Entropy of the four-colouring problem on a two-dimensional net with coordination 4 and 6

The infinite net has sites A, B and C in each cell (x,y). The bonds are A–B(−1,−1), A–B(−1,1), A–C, A–C(0,−1), B–B(0,1), B–C, B–C(0,−1) and their translates, where a bare letter means cell 0. Each site has one of the colours a, b, c, d, and δᵢⱼ is 1 for equal colours and 0 otherwise. The Boltzmann weight has a factor (1 − δᵢⱼ) for each bond. Z sums these weights on a box of N sites with free boundaries. Bound p = lim (ln Z)/N, the entropy per site.

Bounds are rounded outwards (lower ones down, upper ones up). Gaps and percentages come from the printed numbers.

Label sublattices by y mod 2, and give the states a, b, c, d independent probabilities (0, 1, 0, 0) on A₀ and B₀; (0, 0, 1, 0) on A₁ and B₁; (1/2, 0, 0, 1/2) on C, which breaks no exclusion. No state has an entropy above p, so p ≥ 0.2310.

Order the sites by y, then x, then letter, and write the weight as a product of one factor W per site, which depends on that site and on a few earlier ones, its shield. Summing over the last site turns its W into a number R(shield), and so on backwards, so each site multiplies Z by between min R and max R. Moving a positive factor from some sites in one W to their translates in another leaves p unchanged, and can make R more even. Each site is numbered 0, and its shield 1, 2, … is the first k of its list, but always includes those before the semicolon, with which it interacts.
A: C(0,−1), B(−1,−1); B(−1,0), C(−1,0), B(0,−1), A(1,−1), B(−2,0), C(1,−1), C(−2,0)
B: A(1,−1), C(0,−1), B(0,−1); A, C(1,−1), B(−1,0), B(1,−1), A(2,−1), C(−1,0)
C: B, A; B(−1,0), C(1,−1), B(0,−1), C(−1,0), B(1,−1), A(2,−1), B(−2,0)
Shield states are listed up to permuting the colours. States that break an exclusion within the shield cannot occur, and are left out.

With nothing moved, only the sites that interact with site 0 matter.
A: W = (1 − δ₀₁)(1 − δ₀₂), so R(aa) = 3, R(ab) = 2.
B: With the exclusion already obeyed on 2–3, W = (1 − δ₀₁)(1 − δ₀₂)(1 − δ₀₃), so R(aab) = R(aba) = 2, R(abc) = 1.
C: W = (1 − δ₀₁)(1 − δ₀₂), so R(aa) = 3, R(ab) = 2.
Hence 2 × 1 × 2 ≤ e^(3p) ≤ 3 × 2 × 3, and 0.462 ≤ p ≤ 0.964.

At k = 3, move factors from 1,2 of A to 0,3 of C.
A: With the exclusion already obeyed on 2–3, W = (1 − δ₀₁)(1 − δ₀₂) · (2/3)^δ₁₂, and R = 3×2/3 = 2 always.
B: With the exclusion already obeyed on 2–3, W = (1 − δ₀₁)(1 − δ₀₂)(1 − δ₀₃), so R(aab) = R(aba) = 2, R(abc) = 1.
C: W = (1 − δ₀₁)(1 − δ₀₂) · (3/2)^δ₀₃, so R(aaa) = 3, R(aab) = 3/2 + 2 = 7/2, R(aba) = R(abb) = 2, R(abc) = 3/2 + 1 = 5/2.
Hence 2 × 1 × 2 ≤ e^(3p) ≤ 2 × 2 × 7/2, and 0.462 ≤ p ≤ 0.880.

At k = 5, move factors from 1,2 of A to 0,3 of C; 2,4 of A to 5,0 of C; 1,2 of B to 0,4 of A; 1,3 of B to 0,3 of A and 1,2 of C to 0,4 of B.
A: With the exclusion already obeyed on 2–3, 3–4 and 1–5, W = (1 − δ₀₁)(1 − δ₀₂) · (3/4)^(δ₁₂ − δ₂₄) · (5/3)^(δ₀₃ + δ₀₄), so R(aabab) = R(aabac) = 5/3 + 2 = 11/3, R(aabcb) = R(aabcc) = R(aabcd) = 2×5/4 + 3/4 = 13/4, R(abcbb) = R(abcbc) = R(abcbd) = 20/9 + 4/3 = 32/9, R(abcdb) = R(abcdc) = R(abcdd) = 2×5/3 = 10/3, and otherwise R = 8/3.
B: With the exclusion already obeyed on 2–3, 2–4 and 1–5, W = (1 − δ₀₁)(1 − δ₀₂)(1 − δ₀₃) · (3/5)^(δ₁₂ + δ₁₃) · (4/3)^δ₀₄, so R(aabbb) = R(aabbc) = R(abaab) = R(abaac) = 2×3/5 = 6/5, R(abcab) = R(abcac) = R(abcad) = R(abccb) = R(abccc) = R(abccd) = 1, R(abcdb) = R(abcdc) = R(abcdd) = 4/3, and otherwise R = 7/5.
C: With the exclusion already obeyed on 1–5, W = (1 − δ₀₁)(1 − δ₀₂) · (4/3)^(δ₀₃ − δ₀₅ − δ₁₂). The 36 sums run from R(abaac) = 3/4 + 1 = 7/4 to R(abcab) = 4/3 + 1 = 7/3.
Hence 8/3 × 1 × 7/4 ≤ e^(3p) ≤ 11/3 × 7/5 × 7/3, and 0.513 ≤ p ≤ 0.828.

Next, arbitrary moved factors are optimized for each side separately, the lower one by a local search. The upper bound is then the Markov entropy decomposition, which replaces the entropy per site by that of a site given its shield. Gaps are relative to Δ ≈ 0.693, the midpoint of the best bounds.
k | shield states | p ≥ | p ≤ | gap/Δ | time
2 | 7 | 0.462 | 0.964 | 72% | 0.05 s
3 | 11 | 0.462 | 0.874 | 59% | 0.05 s
4 | 29 | 0.462 | 0.779 | 46% | 0.06 s
5 | 74 | 0.620 | 0.739 | 17% | 0.09 s
6 | 248 | 0.669 | 0.715 | 6.6% | 0.2 s
7 | 802 | 0.679 | 0.706 | 3.9% | 0.3 s
8 | 2,896 | 0.684 | 0.701 | 2.5% | 2 s
9 | 9,816 | 0.686 | 0.700 | 2.0% | 29 s

Adding B(0,−1) for A, C(1,−1) for B and B(0,−1) for C at k = 5 divides the gap by 2.7, while adding B(−1,0) for A and B(−1,0) for C at k = 3 removes 18% of it. The Bethe approximation, 0.7150, lies 2.2% of Δ above the best upper bound. At k = 6, the upper bound is 0.964 with nothing moved, no better with one-site factors, 0.751 with pairs, 0.728 with triples and 0.715 with four-site factors, as with all factors.